Moment hierarchy for the spin-1/2 Heisenberg model on the stacked square-octagon lattice, J = (1, 0.3, 1)

Spins 1/2 sit on the infinite stacked square-octagon lattice (identical layers directly above each other). Its 3D cell has four sites (A1 to A4), and A4(0,−1,0) is A4 shifted by (0,−1,0) cells. Each cell's ten bonds form three symmetry classes:
class 1, J₁ = 1: A1–A2, A1–A3, A2–A4, A3–A4 (in a layer, making squares)
class 2, J₂ = 0.3: A1–A4(0,−1,0), A2–A3(1,0,0) (in a layer, making dimers)
class 3, J₃ = 1: A1–A1(0,0,1), A2–A2(0,0,1), A3–A3(0,0,1), A4–A4(0,0,1) (between layers, making chains)
H = Σ J Sᵢ·Sⱼ counts each bond once, with ħ = 1. Bound the ground-state energy per site, e.

Bounds and proved ranges are rounded outwards (lower ends down, upper ends up), and a tiny safety margin can shift even round values. Gaps and percentages come from the printed numbers.

Let c₁, c₂, c₃ be the means of ⟨S·S⟩ over each class. Then e = c₁ + 0.15 c₂ + c₃. Squares give a first bound. Their four-spin terms cancel by S×S = iS, and an unbonded pair is given its extreme S·S.
Let S be A1's spin, and L₁ the sum over A2, A3, L₂ the spin of A4(0,−1,0) and L₃ the sum over A1(0,0,1), A1(0,0,−1). For U = −3.1 S − 0.5 L₁ − 0.1 L₂ − 0.5 L₃ + iS×(L₁ + 0.3 L₂ + L₃) and V = 1.5 + S·(L₁ + 0.3 L₂ + L₃),
  0 ≤ U†·U + V² = 9.4575 + 10.3 S·L₁ + 3.23 S·L₂ + 10.3 S·L₃ + L₁² + 0.55 L₁·L₂ + 2L₁·L₃ + 0.0775 L₂² + 0.55 L₂·L₃ + L₃².
On average S·L₁ = 2c₁, S·L₂ = c₂, S·L₃ = 2c₃, L₁² ≤ 2, L₁·L₂ ≤ 0.5, L₁·L₃ ≤ 1, L₂² = 0.75, L₂·L₃ ≤ 0.5 and L₃² ≤ 2, so 20.6 c₁ + 3.23 c₂ + 20.6 c₃ ≥ −16.065625.
Multiplying by 0.04854 gives e ≥ −0.77983 + R, with the remainder R = 0.00008 c₁ − 0.00679 c₂ + 0.00008 c₃ (rounded away from zero). Since c₁ ≥ −3/4, c₂ ≤ 1/4 and c₃ ≥ −3/4, R ≥ −0.00182. So e ≥ −0.7817.

Any state bounds e from above. These repeat a unit along the given cell vectors, perhaps with commuting or disjoint gates on top, so that interval arithmetic can evaluate them on the infinite lattice.
optimized unit | repeated by | e ≤
eight unentangled spins | (1,0,1) (0,1,1) (0,0,2) | −0.5375 + 10⁻⁶
eight spins with 20 commuting gates exp(−iθSᶻSᶻ), one a bond, in local axes | (1,0,1) (0,1,1) (0,0,2) | −0.6699
one 16-site cluster | (1,0,1) (1,0,−3) (0,1,1) | −0.6738
one 16-site cluster joined by two 4-site gates | (1,0,1) (1,0,−3) (0,1,1) | −0.6913

The matrix ⟨P†Q⟩ over any list of operators is positive semidefinite in every state. A ground state averaged over symmetries keeps its energy, so entries can be equated under translations and 16 point operations, and many vanish or coincide by spin symmetries and time reversal. Optimizing over the remaining entries, or moments, is a semidefinite program, whose dual certificate is verified in interval arithmetic. The list is centred on A1, with 1 included, and reach is the sum of an operator's sites' distances from the centre, in bonds. For example, with A1, A2, A4(0,−1,0) as sites 0 to 2, the matrix's real part, summed over components, includes
P \ Q | S₀ | S₁ | S₂ | iS₀×S₁ | iS₀×S₂
S₀ | 3/4 | c₁ | c₂ | −c₁ | −c₂
S₁ | c₁ | 3/4 | ⟨S₁·S₂⟩ | c₁ | 0
S₂ | c₂ | ⟨S₁·S₂⟩ | 3/4 | 0 | c₂
iS₀×S₁ | −c₁ | c₁ | 0 | 3/8 − (1/2)c₁ | (1/2)⟨S₁·S₂⟩
iS₀×S₂ | −c₂ | 0 | c₂ | (1/2)⟨S₁·S₂⟩ | 3/8 − (1/2)c₂

rung | operators added (how many) | moments | e ≥ | relative gap to −0.6913 | uncertified c₁, c₂, c₃ | seconds
1 | Sᵢ to reach 1 (6) | 8 | −1.6126 | 133% | −0.75, −0.75, −0.75 | <0.1
2 | Sᵢ to reach 3 (45) | 72 | −1.6126 | 133% | −0.75, −0.75, −0.75 | <0.1
3 | Sᵢ·Sⱼ on bonds to reach 3 (25) | 122 | −1.0491 | 52% | −0.49, −0.40, −0.50 | <0.1
4 | Sᵢ×Sⱼ on bonds to reach 5 (70) | 479 | −0.7360 | 6.5% | −0.36, −0.20, −0.35 | 0.3
5 | rank-2 SᵢSⱼ on bonds to reach 3 (25) | 479 | −0.7360 | 6.5% | −0.36, −0.20, −0.35 | 0.2
6 | products of spins two steps apart to reach 2 (69) | 1041 | −0.7249 | 4.9% | −0.35, −0.18, −0.34 | 0.7
7 | three-spin products to reach 3 (120) | 1394 | −0.7211 | 4.3% | −0.35, −0.18, −0.34 | 3
8 | Sᵢ to reach 5 (159); Sᵢ×Sⱼ on bonds to reach 7 (155); three-spin products to reach 4 (148) | 4369 | −0.7160 | 3.6% | −0.35, −0.17, −0.34 | 40
Rank 2 is the symmetric traceless part of the tensor product, and pairs two steps apart get all three products. Three-spin products live on connected triples, as Sᵢ(Sⱼ·Sₖ) and Sᵢ·(Sⱼ×Sₖ). The levels of a three-arm star require 2c₁ + c₂ ≥ −1.25, but rungs 1, 2 and 3 have −2.25, −2.25 and −1.38. Rung 4 has −0.92.

Starting from rung 7's −0.7211, each group of operators is either dropped or extended by one shell, and the extensions' gains were used to choose rung 8:
operators | e ≥ if dropped | next reach (how many) | moments | e ≥ if extended
Sᵢ | −0.7307 | 4 (90) | 1999 | −0.7194
Sᵢ·Sⱼ on bonds | −0.7211 | 5 (70) | 1671 | −0.7210
Sᵢ×Sⱼ on bonds | −0.7325 | 7 (155) | 2369 | −0.7175
rank-2 SᵢSⱼ on bonds | −0.7211 | 5 (70) | 1671 | −0.7211
products of spins two steps apart | −0.7229 | 4 (294) | 3137 | −0.7187
three-spin products | −0.7249 | 4 (148) | 1862 | −0.7204
Dropping Sᵢ×Sⱼ on bonds costs most, 0.0114 or 38% of that rung's gap. Of the extensions that were run, that of Sᵢ×Sⱼ on bonds gains most, 0.0036 or 12% of that rung's gap. Adding Sᵢ·Sⱼ on bonds gained 0.5635 at first, but none of that is lost by dropping them now.

Rung 8 raises the −0.7817 worked out above to −0.7160, with a separate certificate that isn't printed. So −0.7160 ≤ e ≤ −0.6913, which is 0.1538 to 0.1785 below the unentangled state's −0.5375. Quantum Monte Carlo on 768 sites at temperature 1/40 gives an uncertified −0.6986 ± 0.0001, 70% of the way from the lower bound to the upper. Minimizing and maximizing a mean under rung 7 and e ≤ −0.6913 bounds it too.
symmetry-averaged mean | rung 8, uncertified | best trial state | proved range
c₁ | −0.352 | −0.346 | −0.431 to −0.253
c₂ | −0.171 | −0.147 | −0.337 to 0.073
c₃ | −0.338 | −0.323 | −0.412 to −0.239
S·S on A1–A4 (2 steps) | 0.218 | not run | ≥ 0.110
S·S on A1–A2(0,0,1) (2 steps) | 0.212 | not run | 0.154 to 0.244
S·S on A1–A4(0,0,1) (3 steps) | −0.200 | not run | −0.303 to −0.069
S·S on A1–A2(−1,0,1) (3 steps) | −0.145 | not run | not run
S·S on A1–A4(0,0,2) (4 steps) | 0.174 | not run | not run

At other values of J₂, rung 7 and a state with commuting gates, its repeating unit and angles chosen afresh for each row, give these bounds, beside the rung's uncertified means:
J₂ | e ≥ | e ≤ | relative gap | c₁ | c₂ | c₃ | S·S on A1–A4
−0.3 | −0.7197 | −0.6678 | 7.8% | −0.35 | 0.15 | −0.34 | 0.22
−0.1 | −0.7063 | −0.6488 | 8.9% | −0.36 | 0.10 | −0.34 | 0.22
0.1 | −0.7063 | −0.6490 | 8.8% | −0.36 | −0.11 | −0.34 | 0.22
0.5 | −0.7414 | −0.6931 | 7.0% | −0.35 | −0.23 | −0.34 | 0.22
0.7 | −0.7659 | −0.7187 | 6.6% | −0.34 | −0.26 | −0.33 | 0.22
1.1 | −0.8259 | −0.7772 | 6.3% | −0.32 | −0.33 | −0.32 | 0.21